The saturation field of the spin-(3/2, 1) XXZ two-leg ladder with biquadratic exchange

Each cell n ∈ ℤ has spins aₙ and bₙ of lengths 3/2 and 1 (ħ = 1), and

H = H₀ − h Sᶻ_total, with H₀ = Σₙ [aˣₙaˣₙ₊₁ + aʸₙaʸₙ₊₁ + bˣₙbˣₙ₊₁ + bʸₙbʸₙ₊₁ + 0.5 (aᶻₙaᶻₙ₊₁ + bᶻₙbᶻₙ₊₁) − (aˣₙbˣₙ + aʸₙbʸₙ) − 0.5 aᶻₙbᶻₙ − 0.2 [(aₙ·aₙ₊₁)² + (bₙ·bₙ₊₁)²]].

Bracket h_sat, the least h at which the polarized state is a ground state.

Bounds and percentage ranges are rounded outwards (lower ends down, upper ends up). Excesses come from the printed numbers.

The polarized state has ⟨H₀⟩ = 0.5 × 9/4 + 0.5 × 1 − 0.5 × 3/2 − 0.2 × 81/16 − 0.2 × 1 = −0.3375 per cell. A magnon (one spin lowered by a step) of momentum k costs an eigenvalue of h + T, where the Hermitian matrix T has

T_aa = −0.1 + 2.1 cos k, T_bb = −0.25 + 2 cos k, T_ab = −0.5√6.

With u = cos k, det(h + T) = h² + 4.1uh − 0.35h + 4.2u² − 0.725u − 1.475. This is h² + 3.75h + 2 at k = 0 and (h − 1)(h − 3.45) at k = π. Over all k, the largest root in h occurs at k = π. Below it a magnon lowers the energy, so h_sat ≥ h₁ = 3.45, where det(h + T) = 4.2(u + 1)(u + 461/210).

N magnons that change H₀ by E prove h_sat ≥ −E/N. A site named twice is lowered twice. On Bloch sums of the magnon pairs a₁a₁, a₁b₁, a₁a₂ and b₁a₂ with momentum 0, H₀ changes by [[−2.6, −√2, 2.2√3, 0], [−√2, −0.85, 0, 2.05], [2.2√3, 0, −0.8, −0.5√6], [0, 2.05, −0.5√6, −0.35]], with lowest level at most −6.1324, so h_sat ≥ 3.0662, not yet above h₁. Each row below limits the span from the first magnon to the last, in sites ordered a₁, b₁, a₂, …, which cramps the larger N.

N | greatest span | states | momentum | mean span | h_sat ≥ | above h₁?
2 | 48 | 98 | 0 | 2.5 | 3.6092 | yes
3 | 24 | 649 | π | 4.1 | 3.7167 | yes
4 | 12 | 884 | 0 | 5.7 | 3.7268 | yes
5 | 8 | 856 | π | 5.4 | 3.5749 | yes
6 | 6 | 605 | 0 | 4.8 | 3.1736 | no

The four magnons favour a₁a₂a₃a₄ (2.3%), a₁a₂a₃a₃ (2.0%) and a₁a₁a₂a₃ (2.0%), with the rest spread over other configurations. A matrix-product state of bond dimension 16 has ⟨H₀⟩ ≤ −3.66762 and ⟨Sᶻ⟩ ≥ 1.63479 per cell, which gives h_sat ≥ (−0.3375 + 3.66762)/(2.5 − 1.63479) ≥ 3.8489.

From above, H is the sum of the translates of

K = aˣ₁aˣ₂ + aʸ₁aʸ₂ + bˣ₁bˣ₂ + bʸ₁bʸ₂ + (1/2) (aᶻ₁aᶻ₂ + bᶻ₁bᶻ₂) − (1/2) (aˣ₁bˣ₁ + aʸ₁bʸ₁ + aˣ₂bˣ₂ + aʸ₂bʸ₂) − (1/4) (aᶻ₁bᶻ₁ + aᶻ₂bᶻ₂) − (1/5) [(a₁·a₂)² + (b₁·b₂)²] − h[(1/2) (aᶻ₁ + aᶻ₂ + bᶻ₁ + bᶻ₂)],

whose polarized state lies below all its states with 1, 2, 3 and 4 magnons beyond h ≈ 3.450, 4.116, 4.1324 and 3.861 respectively (no larger number needs more than the highest of these), so h_sat ≤ 4.133. Longer runs of sites, and added terms that cancel between translates, give these upper bounds:

best cluster tried of each length | equal shares | best terms added | excess over 3.8489 | time
a₁…b₂ | 4.133 | 4.133 | 7.4% | 0.2 s
a₁…a₃ | 4.393 | 4.035 | 4.8% | 0.7 s
a₁…b₃ | 4.453 | 4.009 | 4.2% | 8 s

So 3.8489 ≤ h_sat ≤ 4.009, which exceeds h₁ by 11.5 to 16.3%. The lower bound comes from the matrix-product state, and the upper from the row a₁…b₃, by separate certificates that are not printed.

With coupling g on (aₙ·aₙ₊₁)² + (bₙ·bₙ₊₁)², and 2, 3 and 4 magnons kept within spans of only 32, 16 and 10 sites, which can understate or hide their binding:

g | h₁ | reached at | from 2 to 4 magnons | best upper bound on a₁…a₃
−0.1 | (107 + √2689)/40 ≈ 3.9714 | k = π | no clear gain | 4.0303
−0.3 | (71 + √2761)/40 ≈ 3.0886 | k = π | 3.7541 (N = 4) | 4.2230
−0.4 | (53 + √3769)/40 ≈ 2.8598 | k = π | 3.9297 (N = 3) | 4.4704
−0.6 | (17 + √7729)/40 ≈ 2.6229 | k = π | 4.4992 (N = 3) | 5.0803
−0.8 | 2.5126 | k = π | 5.1775 (N = 3) | 5.7721